The lowest level of charges 8 and 1 in a plane at R = 0.042, by local energies

In atomic units and in the 2D continuum, one electron has h = −∇²/2 − 8/r₁ − 1/r₂, with the two centres fixed 0.042 apart. Bound its lowest energy E.

Final and intermediate bounds are rounded outwards (lower ones down, upper ones up), with their coefficients and those of P rounded in the safe direction. Gaps come from the printed bounds.

1. The united atom. Giving the centres 8/9 and 1/9 of the kinetic energy makes h an average of two atoms of charge 9, whose lowest level here has n = 1/2: E ≥ −9²/(1/2) = −162.

2. Separation. Put ξ = (r₁ + r₂)/0.042, η = (r₂ − r₁)/0.042, x = (1 − η)/2 and ψ = (ξ + c)^σ·e^(βη − pξ)P(x), with σ = 0.378/(2p) − 1/2. Then hψ/ψ + 2p²/0.042² = (GP/P − f)/(2r₁r₂), where y = 1/(ξ + c),
f = σ[2pc + σ − 2(p(c² − 1) + c(σ − 1/2))y + (σ − 1)(c² − 1)y²] and GP = x(1 − x)(4(p² − β²)P + 4βP′ − P″) + (1 − 2x)((β − 0.294)P − (1/2)P′).
By Barta's inequality, P > 0 and GP ≥ P·max f prove that h is at least −2p²/R², with R the distance between the centres. P comes from the power series, and a polynomial is nonnegative on [0, 1] if its coefficients' running sums are.
At p = 0.365, σ = 0.378/0.73 − 1/2 ≈ 0.017808, and c = 1.4 gives f ≤ 0.01852 + 0.01157y − 0.01679y² ≤ 0.02052 for 0 < y ≤ 1/2.4.
With β = 0.2, P = 1 − 0.2291x + 0.0582x² has GP − 0.02052P = 0.00003 + 0.000156532x + 0.001132746x² + 0.02495577x³ − 0.02170278x⁴, with running sums 0.00003, 0.000186532, 0.001319278, 0.026275048, 0.004572268.
So E ≥ −2·0.365²/0.042² ≥ −151.049.
At p = 0.3641, σ = 0.378/0.7282 − 1/2 ≈ 0.019088, and c = 1.4 gives f ≤ 0.01983 + 0.01236y − 0.01797y² ≤ 0.02196 for 0 < y ≤ 1/2.4.
With β = 0.2, P = 1 − 0.23192x + 0.0559x² − 0.00102x³ + 0.00115x⁴ has GP − 0.02196P = 0.0000126832x − 0.0000065976608x² + 0.0000320987768x³ + 0.0031268193392x⁴ − 0.0026603027292x⁵ − 0.000425816526x⁶, with running sums 0, 0.0000126832, 0.0000060855392, 0.000038184316, 0.0031650036552, 0.000504700926, 0.0000788844.
So E ≥ −2·0.3641²/0.042² ≥ −150.305.

3. The reverse inequality. If GP ≤ fP everywhere, ψ is a trial state with energy at most −2p²/0.042². With c = 1.4, p = 0.3628 gives f ≥ 0.021718 + 0.013506y − 0.019689y² ≥ 0.02171.
With β = 0.15, P = 1 − 0.33142x + 0.08305x² − 0.00795x³ + 0.00148x⁴ − 0.00003x⁵ has GP − 0.02171P = −0.0000070318x − 0.0000328277112x² − 0.0000899736408x³ − 0.00003892856x⁴ + 0.0001553625448x⁵ − 0.0005777479936x⁶ + 0.0000130948608x⁷, with running sums 0, −0.0000070318, −0.0000398595112, −0.000129833152, −0.000168761712, −0.0000133991672, −0.0005911471608, −0.0005780523.
So E ≤ −2·0.3628²/0.042² ≤ −149.233.

Result: −150.305 ≤ E ≤ −149.233. Relative to the trial state's total binding, 149.233, the gaps are 8.6% (united atom), 1.2% (P of degree 2) and 0.72% (P of degree 4). Numerical separation gives −150.227 (uncertified), 0.078 above the lower bound and 0.994 below the upper. At p = 0.3641, the best functions of ξ and η would have max f ≈ 0.021869 and min GP/P ≈ 0.022052 (uncertified), where the proof has 0.02196 for both.
With the centres' own energy 8/0.042, the total lies between 40.171 and 41.244, at least 168.171 above the separated limit −128.

Second case. One electron has h = −∇²/2 − 8/r₁ − 1/r₂, with the two centres fixed 0.085 apart.

1. The united atom. As in the last case.

2. Separation. Put ξ = (r₁ + r₂)/0.085, η = (r₂ − r₁)/0.085, x = (1 − η)/2 and ψ = (ξ + c)^σ·e^(βη − pξ)P(x), with σ = 0.765/(2p) − 1/2. Then hψ/ψ + 2p²/0.085² = (GP/P − f)/(2r₁r₂), where y = 1/(ξ + c),
f = σ[2pc + σ − 2(p(c² − 1) + c(σ − 1/2))y + (σ − 1)(c² − 1)y²] and GP = x(1 − x)(4(p² − β²)P + 4βP′ − P″) + (1 − 2x)((β − 0.595)P − (1/2)P′).
At p = 0.721, σ = 0.765/1.442 − 1/2 ≈ 0.030513, and c = 1.2 gives f ≤ 0.0538 + 0.0151y − 0.0130y² ≤ 0.0580 for 0 < y ≤ 1/2.2.
With β = 0.5, P = 1 − 0.306x + 0.132x² has GP − 0.0580P = 0.002182x + 0.180014616x² − 0.030158568x³ − 0.142476048x⁴, with running sums 0, 0.002182, 0.182196616, 0.152038048, 0.009562.
So E ≥ −2·0.721²/0.085² ≥ −143.901.
At p = 0.718, σ = 0.765/1.436 − 1/2 ≈ 0.032730, and c = 1.2 gives f ≤ 0.0575 + 0.0161y − 0.0139y² ≤ 0.0620 for 0 < y ≤ 1/2.2.
With β = 0.5, P = 1 − 0.314x + 0.119x² + 0.014x³ has GP − 0.0620P = 0.002394x + 0.001062856x² + 0.214299568x³ − 0.19286008x⁴ − 0.014869344x⁵, with running sums 0, 0.002394, 0.003456856, 0.217756424, 0.024896344, 0.010027.
So E ≥ −2·0.718²/0.085² ≥ −142.706.
At p = 0.7151, σ = 0.765/1.4302 − 1/2 ≈ 0.034890, and c = 1.23 gives f ≤ 0.06260 + 0.01433y − 0.01727y² ≤ 0.06558 for 0 < y ≤ 1/2.23.
With β = 0.4, P = 1 − 0.5212x + 0.192x² − 0.0234x³ + 0.0104x⁴ has GP − 0.06558P = 0.00002 + 0.000166336x + 0.000516572752x² + 0.000440230928x³ + 0.030705290584x⁴ − 0.014999045048x⁵ − 0.014616909216x⁶, with running sums 0.00002, 0.000186336, 0.000702908752, 0.00114313968, 0.031848430264, 0.016849385216, 0.002232476.
So E ≥ −2·0.7151²/0.085² ≥ −141.556.

3. The reverse inequality. If GP ≤ fP everywhere, ψ is a trial state with energy at most −2p²/0.085². With c = 1.23, p = 0.7124 gives f ≥ 0.066060 + 0.015077y − 0.018236y² ≥ 0.06606.
With β = 0.4, P = 1 − 0.5221x + 0.1863x² − 0.0255x³ + 0.0083x⁴ + 0.0001x⁵ has GP − 0.06606P = −0.00001 − 0.000005534x − 0.000087254384x² − 0.000230979664x³ − 0.000455455472x⁴ + 0.000374754352x⁵ − 0.012159451328x⁶ − 0.000139005504x⁷, with running sums −0.00001, −0.000015534, −0.000102788384, −0.000333768048, −0.00078922352, −0.000414469168, −0.012573920496, −0.012712926.
So E ≤ −2·0.7124²/0.085² ≤ −140.488.

Result: −141.556 ≤ E ≤ −140.488. Relative to the trial state's total binding, 140.488, the gaps are 15.3% (united atom), 2.4% (P of degree 2), 1.6% (P of degree 3) and 0.76% (P of degree 4). Numerical separation gives −141.346 (uncertified). At p = 0.7151, the best functions of ξ and η would have max f ≈ 0.065515 and min GP/P ≈ 0.066538 (uncertified), where the proof has 0.06558 for both.
With the centres' own energy 8/0.085, the total lies between −47.439 and −46.370, at least 80.561 above the separated limit −128.